The number of promoted electrons in hydrogen sulfide from energy bounds alone

Hydrogen sulfide, H₂S, lies in the yz plane, with z pointing from S along the bisector of its two equal bonds. It has S–H = 1.35 Å and ∠HSH = 92°. Ĥ is the Coulomb Hamiltonian of 8 electrons (10 more are frozen) in 6 orbitals: 4a₁² 2b₂² 5a₁² 2b₁² of Hartree–Fock (RHF) in cc-pVDZ, and the 2 virtual combinations closest to the STO-3G space. Its rounded integrals define a finite-basis problem, not the continuum one. Energies are in mEh, with totals counted from E(RHF) = −398.694 Eh. The Fock levels are 4a₁ −976 (73% on S), 2b₂ −581 (52% on H), 5a₁ −495 (79% on S), 2b₁ −380 (100% on S), 3b₂ 370 (52% on S) and 6a₁ 446 (52% on H). Percentages are uncertified weights of orbitals on sets of like atoms and, below, of vectors in excitations i → a of the RHF determinant (only the largest are listed).

ψ is the lowest of 37 ¹A₁ states (in C₂v), and A is the number of promoted electrons, the total occupation of the orbitals that RHF leaves empty. Operators are projected on these states. Enclose ⟨A⟩ in ψ from the concavity of the lowest energy of Ĥ + λA, using a sharp floor under the second level and these trial states, found anew at each λ in fixed orbitals: Ritz vectors in the Hartree–Fock determinant's Krylov spaces. Bounds are rounded outwards. Widths are taken from the printed bounds; other table entries, intermediate steps and diagnostics use unrounded values.

As exceptions, the worked example's bounds on ⟨A⟩, its δ, each λ* and ratios quoted in the text come from the printed numbers. The Ritz bound U is rounded up, and Temple's L down.

The RHF value is 0. A's spectrum lies between A₋ = 0 and A₊ = 4. With ψ as a trial state, the lowest ¹A₁ level of Ĥ + λA obeys E₀(λ) ≤ E₀(0) + λ⟨A⟩. So ⟨A⟩ is enclosed by a Ritz bound U ≥ E₀(0) and Temple's L = E − σ²/(β − E) ≤ E₀(±λ), where E and σ are a trial state's mean energy and spread. β is the second level (at λ = 0, 63% 5a₁ → 6a₁) rounded down, and is proved by an untimed Cholesky factorization after lifting the lowest state. λ is in mEh.

Krylov 4 (4 functions) has U = −33.7334. At λ = 50, L = −31.39231 − 6.3777²/(604 + 31.39231) ≈ −31.4564, so ⟨A⟩ ≥ (−31.4564 + 33.7334)/50 ≈ 0.045. At λ = −20, L = −34.77313 − 7.4772²/(528 + 34.77313) ≈ −34.8725, so ⟨A⟩ ≤ (−33.7334 + 34.8725)/20 ≈ 0.057.
λ | E | σ | β | L | ⟨A⟩
−100 | −39.6840 | 9.17 | 440 | −39.8593 | ≤ 0.062
−50 | −36.4618 | 8.05 | 495 | −36.5837 | ≤ 0.058
−20 | −34.7731 | 7.48 | 528 | −34.8725 | ≤ 0.057
−10 | −34.2452 | 7.30 | 539 | −34.3383 | ≤ 0.061
−5 | −33.9874 | 7.22 | 545 | −34.0774 | ≤ 0.069
0 | −33.7335 | 7.13 | 550 | −33.8207 | –
10 | −33.2371 | 6.97 | 561 | −33.3189 | ≥ 0.041
20 | −32.7554 | 6.81 | 572 | −32.8322 | ≥ 0.045
50 | −31.3923 | 6.38 | 604 | −31.4564 | ≥ 0.045
100 | −29.3605 | 5.74 | 658 | −29.4086 | ≥ 0.043
200 | −26.0063 | 4.75 | 764 | −26.0349 | ≥ 0.038

Summed over excited states, the uncertified curvature −E₀″(0) is χ = 2×0.178²/1146 (35% 5a₁² → 3b₂²) + 2×0.121²/1265 (28% 2b₂ 5a₁ → 3b₂ 6a₁) + 2×0.151²/1295 (37% 2b₂² → 6a₁²) + 2×0.0898²/1459 (28% 5a₁² → 6a₁²) + … ≈ 0.000156. If the uncertainty δ = U − L(0) = 0.0873 and χ stayed constant, ±λ would give a width of 2δ/λ + χλ, which is least, 0.010, at λ* = √(0.1746/0.000156) ≈ 33. Of the actual 0.012, rounding aside, about 46% comes from curvature, 28% from the errors of L and the rest from the error of U. Upper bounds E cannot replace L: doing so at λ = ±2 would claim [0.05024, 0.05055], and miss the true 0.05066.

For each trial space, trying round λ in a range set by λ*, the excitation gap and A's spread, and with the width in units of 0.0507, the distance from RHF's 0 to the uncertified true 0.0507:
trial | dimension | ms each | δ | λ* | best λ tried | lower | upper | width
RHF | 1 | <0.1 | 85 | 1000 | 2000, −200 | A₋ | 0.72 | 14
Krylov 2 | 2 | 0.2 | 6.7 | 290 | 500, −200 | 0.02 | 0.16 | 2.8
Krylov 4 | 4 | 0.3 | 0.087 | 33 | 50, −20 | 0.045 | 0.057 | 0.24
Krylov 6 | 6 | 0.6 | 0.0043 | 7.4 | ±10 | 0.0494 | 0.0520 | 0.051
Krylov 8 | 8 | 0.9 | 8.9×10⁻⁵ | 1.1 | ±1 | 0.05049 | 0.05083 | 0.0067

From Krylov 4 to Krylov 8, δ shrinks 980-fold and the width 35-fold. Every other configuration has A ≥ 1, so the RHF determinant has a weight of at least 0.94917 in ψ. The largest changes of occupation from RHF are 4a₁ −0.006, 2b₂ −0.026, 5a₁ −0.018, 3b₂ +0.028 and 6a₁ +0.023 (uncertified).

Varying S–H, with new orbitals but λ kept near its best value above, Krylov 8 gives:
S–H | RHF value | β − U | δ | λ | lower | upper
1.20 Å | 0 | 712 | 3.2×10⁻⁵ | ±1 | 0.03340 | 0.03356
1.35 Å | 0 | 584 | 8.9×10⁻⁵ | ±1 | 0.05049 | 0.05083
1.60 Å | 0 | 422 | 0.00058 | ±2 | 0.0989 | 0.1004
1.80 Å | 0 | 326 | 0.0019 | ±2 | 0.1625 | 0.1661
2.20 Å | 0 | 198 | 0.023 | ±5 | 0.368 | 0.392

So ⟨A⟩ rises at each step from 1.20 Å to 2.20 Å.